Density-matrix bounds for trans-hex-3-ene-1,5-diyne (C₆H₄) as C2–C1–H1 bends, (6e, 6o)

The model geometry is planar C2h, with these bond lengths in Å: C1–C2, C5–C6 1.20; C2–C3, C4–C5 1.40; C3–C4 1.34; C1–H1, C6–H4 1.05; C3–H2, C4–H3 1.08. Angles: C2–C1–H1 180°, C1–C2–C3 180°, C4–C5–C6 180°, C5–C6–H4 180°, C2–C3–C4 123°, H2–C3–C4 121°. Dihedral: C2–C3–C4–C5 180°. From there the angle C2–C1–H1 is set to θ = 90°, 105°, 120°, 135°, 150°, 165° and 180°, the two arms turning rigidly in the molecular plane, so that the dihedral C4–C3–C1–H1 is 180°. At each point H is the Coulomb Hamiltonian of 6 electrons in the 6 natural orbitals of a ¹A′ CASSCF/6-31G solution, with 17 inner orbitals (17 a′) kept full. This finite model is defined by its integrals in double precision, and its lower bounds say nothing about the continuum.

Orbitals at 165° (Cs labels; main atomic weights):
1 (a″): π(C–C); C3/C4 2p 30%, C2 2p 22%, C5 2p 21%
2 (a″): π(C1–C2, C5–C6); C5 2p 26%, C2 2p 26%, C6 2p 22%
3 (a″): π(C3–C4); C3/C4 2p 65%, C1/C6 2p 29%
4 (a″): π*(C3–C4); C3/C4 2p 62%, C1/C6 2p 30%
5 (a″): π*(C1–C2, C5–C6); C2/C5 2p 52%, C1/C6 2p 44%
6 (a″): π*(C–C); C2/C5 2p 40%, C3/C4 2p 34%

E(θ) is H's lowest singlet eigenvalue, in millihartree (mEh) from −229.300 hartree. The correlation energy will mean its depth below the restricted Hartree–Fock solution of H that is reached from Φ, the closed-shell determinant of these orbitals with most weight in that state. How do the lower bounds hold up along this path, and do MP2 or coupled cluster fall below them?

Energy bounds are rounded outwards (lower ones down, upper ones up), and MP2, CCSD and CCSD(T) energies towards E. The bounds' gaps, and the percentages that follow, come from the printed numbers.

⟨H⟩ is linear in the one- and two-electron density matrices (the moments), so its minimum under conditions that every state obeys is a lower bound, here certified in interval arithmetic. The minimizing moments are called the optimum. With annihilators a, occupations n = a†a and their total N, ⟨B†B⟩ ≥ 0 for any linear combination B of monomials aa (D), a†a† (Q) or a†a (G). For aaa (T1) or a†aa (T2), the three-electron terms cancel in ⟨B†B + BB†⟩ ≥ 0. The moments are spin-invariant, and obey the sum rules ⟨X(N − 6)⟩ = ⟨XS_z⟩ = 0 for X = 1 or a†a.

Full CI gives the trial state Ψ (¹A′), which is numerically exact, so the gaps below are the lower bounds' own slack.
θ | natural occupations | weight of Φ | correlation energy | E ≤
90° | 1.95 1.94 1.88 0.12 0.06 0.04 | 0.89 | 79.1 | 10.929
105° | 1.95 1.94 1.88 0.13 0.06 0.05 | 0.89 | 80.0 | −14.631
120° | 1.95 1.94 1.88 0.13 0.06 0.05 | 0.89 | 80.6 | −38.896
135° | 1.95 1.94 1.88 0.13 0.06 0.05 | 0.89 | 81.0 | −58.533
150° | 1.95 1.94 1.88 0.13 0.06 0.05 | 0.89 | 81.2 | −72.640
165° | 1.95 1.94 1.88 0.13 0.06 0.05 | 0.89 | 81.3 | −81.227
180° | 1.95 1.94 1.88 0.13 0.06 0.05 | 0.89 | 81.3 | −84.198

Lower bounds, with each gap as a share of the correlation energy:
θ | DQ | DQG | DQG+T1 | DQG+T1+T2
90° | −241 (318%) | 6.56 (5.5%) | 10.389 (0.68%) | 10.888 (0.052%)
105° | −274 (324%) | −19.01 (5.5%) | −15.178 (0.68%) | −14.673 (0.053%)
120° | −303 (328%) | −43.26 (5.4%) | −39.447 (0.68%) | −38.939 (0.053%)
135° | −324 (328%) | −62.88 (5.4%) | −59.086 (0.68%) | −58.577 (0.054%)
150° | −339 (328%) | −76.96 (5.3%) | −73.193 (0.68%) | −72.683 (0.053%)
165° | −348 (328%) | −85.53 (5.3%) | −81.780 (0.68%) | −81.270 (0.053%)
180° | −351 (328%) | −88.50 (5.3%) | −84.751 (0.68%) | −84.241 (0.053%)
mean seconds | 0.05 | 0.1 | 0.2 | 1.2

Next is the DQG optimum, uncertified. An eigenvalue is the least value of a condition's mean square over B with coefficients of norm 1 (– if above −10⁻⁵).
θ | DQG gap | largest difference from Ψ's occupations | T1 eigenvalue | T2 eigenvalue | gap closed by T1
90° | 4.369 | 0.0049 | −0.0073 | −0.012 | 88%
105° | 4.379 | 0.0052 | −0.0074 | −0.012 | 88%
120° | 4.364 | 0.0055 | −0.0076 | −0.012 | 87%
135° | 4.347 | 0.0057 | −0.0078 | −0.012 | 87%
150° | 4.32 | 0.0058 | −0.0079 | −0.012 | 87%
165° | 4.303 | 0.0059 | −0.0079 | −0.012 | 87%
180° | 4.302 | 0.0059 | −0.0079 | −0.012 | 87%

At 90°, Ψ has the leading weights |222000⟩ 0.891, |220200⟩ 0.036, |211110⟩ 0.013 (digits are occupations of that point's natural orbitals, in order). The DQG optimum violates T1, for example on orbitals 1 [π(C1–C2, C2–C3)], 3 [π(C3–C4)], 4 [π*(C3–C4)] and 6 [π*(C–C)]. Take B₁ = a₄↓a₃↑a₁↑, B₂ = a₆↑a₃↑a₁↓ and B₃ = a₆↓a₃↑a₁↑ (braces are anticommutators).
rounded mean of | Ψ | DQG
{B₁†, B₁} = n₁↑n₃↑n₄↓ + (1−n₁↑)(1−n₃↑)(1−n₄↓) = 1 − n₁↑ − n₃↑ − n₄↓ + n₁↑n₃↑ + n₁↑n₄↓ + n₃↑n₄↓ | 0.0088 | 0.0071
{B₂†, B₂} = n₁↓n₃↑n₆↑ + (1−n₁↓)(1−n₃↑)(1−n₆↑) | 0.0097 | 0.0043
{B₃†, B₃} = n₁↑n₃↑n₆↓ + (1−n₁↑)(1−n₃↑)(1−n₆↓) | 0.0061 | 0.0027
{B₁†, B₂} = [n₃↑ + (1−n₃↑)]a†₁↑a†₄↓a₆↑a₁↓ = a†₁↑a†₄↓a₆↑a₁↓ | 0.0011 | 0.0017
{B₁†, B₃} = [n₁↑n₃↑ − (1−n₁↑)(1−n₃↑)]a†₄↓a₆↓ = −(1 − n₁↑ − n₃↑)a†₄↓a₆↓ | −0.0043 | −0.0051
{B₂†, B₃} = [n₃↑ + (1−n₃↑)]a†₁↓a†₆↑a₆↓a₁↑ = a†₁↓a†₆↑a₆↓a₁↑ | 0.0021 | 0.0038
For B = B₁ − B₂ + B₃, the last column gives ⟨B†B + BB†⟩ = 0.0071 + 0.0043 + 0.0027 − 2×0.0017 − 2×0.0051 − 2×0.0038 = −0.0071, against 0.0096 in Ψ. Alone, this 3×3 block, the better of two tried, gives E ≥ 6.60, closing 0.9% of the gap.

At 105°, where the DQG gap is largest in mEh, Ψ has the leading weights |222000⟩ 0.889, |220200⟩ 0.036, |121101⟩ 0.013. The DQG optimum violates T1, for example on orbitals 1 [π(C–C)], 3 [π(C3–C4)], 4 [π*(C3–C4)] and 6 [π*(C–C)]. Take B₁ = a₄↓a₃↑a₁↑, B₂ = a₆↑a₃↑a₁↓ and B₃ = a₆↓a₃↑a₁↑.
rounded mean of | Ψ | DQG
{B₁†, B₁} = n₁↑n₃↑n₄↓ + (1−n₁↑)(1−n₃↑)(1−n₄↓) = 1 − n₁↑ − n₃↑ − n₄↓ + n₁↑n₃↑ + n₁↑n₄↓ + n₃↑n₄↓ | 0.0086 | 0.0075
{B₂†, B₂} = n₁↓n₃↑n₆↑ + (1−n₁↓)(1−n₃↑)(1−n₆↑) | 0.0115 | 0.0060
{B₃†, B₃} = n₁↑n₃↑n₆↓ + (1−n₁↑)(1−n₃↑)(1−n₆↓) | 0.0072 | 0.0039
{B₁†, B₂} = [n₃↑ + (1−n₃↑)]a†₁↑a†₄↓a₆↑a₁↓ = a†₁↑a†₄↓a₆↑a₁↓ | 0.0010 | 0.0014
{B₁†, B₃} = [n₁↑n₃↑ − (1−n₁↑)(1−n₃↑)]a†₄↓a₆↓ = −(1 − n₁↑ − n₃↑)a†₄↓a₆↓ | −0.0054 | −0.0059
{B₂†, B₃} = [n₃↑ + (1−n₃↑)]a†₁↓a†₆↑a₆↓a₁↑ = a†₁↓a†₆↑a₆↓a₁↑ | 0.0024 | 0.0043
For B = B₁ − B₂ + B₃, the last column gives ⟨B†B + BB†⟩ = 0.0075 + 0.0060 + 0.0039 − 2×0.0014 − 2×0.0059 − 2×0.0043 = −0.0058, against 0.0097 in Ψ. Alone, this 3×3 block gives E ≥ −18.98, closing 0.7% of the gap.

That optimum also violates T2, for example on orbitals 4 [π*(C3–C4)] and 5, 6 [π*(C–C)]. Take B₁ = a†₅↓a₆↑a₄↑ and B₂ = a†₆↓a₅↑a₄↑.
rounded mean of | Ψ | DQG
{B₁†, B₁} = n₄↑(1−n₅↓)n₆↑ + (1−n₄↑)n₅↓(1−n₆↑) = n₅↓ − n₄↑n₅↓ + n₄↑n₆↑ − n₅↓n₆↑ | 0.0129 | 0.0103
{B₂†, B₂} = n₄↑n₅↑(1−n₆↓) + (1−n₄↑)(1−n₅↑)n₆↓ | 0.0078 | 0.0036
{B₁†, B₂} = −[n₄↑ + (1−n₄↑)]a†₆↑a†₆↓a₅↓a₅↑ = −a†₆↑a†₆↓a₅↓a₅↑ | −0.0069 | −0.0078
In the last column the cross term's size exceeds the Cauchy–Schwarz limit √(0.0103×0.0036) = 0.0061. For B = B₁ + 2B₂, ⟨B†B + BB†⟩ = 0.0103 + 4×0.0036 − 4×0.0078 = −0.0065, against 0.0165 in Ψ. Alone, this 2×2 block gains next to nothing.

At 165°, Ψ has the leading weights |222000⟩ 0.887, |220200⟩ 0.036, |121101⟩ 0.015. The DQG optimum violates T1, for example on orbitals 1 [π(C–C)], 2 [π(C1–C2, C5–C6)], 3 [π(C3–C4)], 5 [π*(C1–C2, C5–C6)] and 6 [π*(C–C)]. Take B₁ = a₅↑a₃↑a₁↑ and B₂ = a₆↑a₃↑a₂↑.
rounded mean of | Ψ | DQG
{B₁†, B₁} = n₁↑n₃↑n₅↑ + (1−n₁↑)(1−n₃↑)(1−n₅↑) = 1 − n₁↑ − n₃↑ − n₅↑ + n₁↑n₃↑ + n₁↑n₅↑ + n₃↑n₅↑ | 0.0124 | 0.0093
{B₂†, B₂} = n₂↑n₃↑n₆↑ + (1−n₂↑)(1−n₃↑)(1−n₆↑) | 0.0078 | 0.0029
{B₁†, B₂} = [n₃↑ + (1−n₃↑)]a†₁↑a†₅↑a₆↑a₂↑ = a†₁↑a†₅↑a₆↑a₂↑ | −0.0086 | −0.0089
In the last column the cross term's size exceeds the Cauchy–Schwarz limit √(0.0093×0.0029) = 0.0052. For B = B₁ + B₂, ⟨B†B + BB†⟩ = 0.0093 + 0.0029 − 2×0.0089 = −0.0056, against 0.0030 in Ψ. Alone, this 2×2 block gives E ≥ −85.48, closing 1.2% of the gap.

That optimum also violates T2, for example on orbitals 4 [π*(C3–C4)], 5 [π*(C1–C2, C5–C6)] and 6 [π*(C–C)]. Take B₁ = a†₅↓a₆↑a₄↑ and B₂ = a†₆↓a₅↑a₄↑.
rounded mean of | Ψ | DQG
{B₁†, B₁} = n₄↑(1−n₅↓)n₆↑ + (1−n₄↑)n₅↓(1−n₆↑) = n₅↓ − n₄↑n₅↓ + n₄↑n₆↑ − n₅↓n₆↑ | 0.0130 | 0.0099
{B₂†, B₂} = n₄↑n₅↑(1−n₆↓) + (1−n₄↑)(1−n₅↑)n₆↓ | 0.0073 | 0.0028
{B₁†, B₂} = −[n₄↑ + (1−n₄↑)]a†₆↑a†₆↓a₅↓a₅↑ = −a†₆↑a†₆↓a₅↓a₅↑ | −0.0069 | −0.0076
In the last column the cross term's size exceeds the Cauchy–Schwarz limit √(0.0099×0.0028) = 0.0053. For B = B₁ + B₂, ⟨B†B + BB†⟩ = 0.0099 + 0.0028 − 2×0.0076 = −0.0025, against 0.0065 in Ψ. Alone, this 2×2 block gains next to nothing.

MP2, CCSD (iterated from the CISD amplitudes) and CCSD(T) are floating-point values for the same H, on the restricted Hartree–Fock solution that Φ relaxes to.
θ | HOMO–LUMO gap (hartree) | MP2 | CCSD | CCSD(T)
90° | 0.44 | 46.2 | 11.27 | 11.007
105° | 0.44 | 21.2 | −14.29 | −14.554
120° | 0.44 | −2.7 | −38.55 | −38.820
135° | 0.44 | −22.1 | −58.19 | −58.458
150° | 0.44 | −36.1 | −72.30 | −72.564
165° | 0.44 | −44.7 | −80.88 | −81.152
180° | 0.44 | −47.6 | −83.85 | −84.122
All the values shown lie above the upper bounds, and so above E.

One point's lower bound and another's upper bound enclose E(90°) − E(180°), which the trial energies put at 95.127.
conditions | at least | at most | width over that
DQG | 6.56 − (−84.198) = 90.758 | 10.929 − (−88.50) = 99.429 | 9.1%
DQG+T1 | 10.389 − (−84.198) = 94.587 | 10.929 − (−84.751) = 95.68 | 1.1%
DQG+T1+T2 | 10.888 − (−84.198) = 95.086 | 10.929 − (−84.241) = 95.17 | 0.088%
DQG+T1 proves that 180° is the lowest of these points in this orbital space, whereas DQG cannot rule out 165°.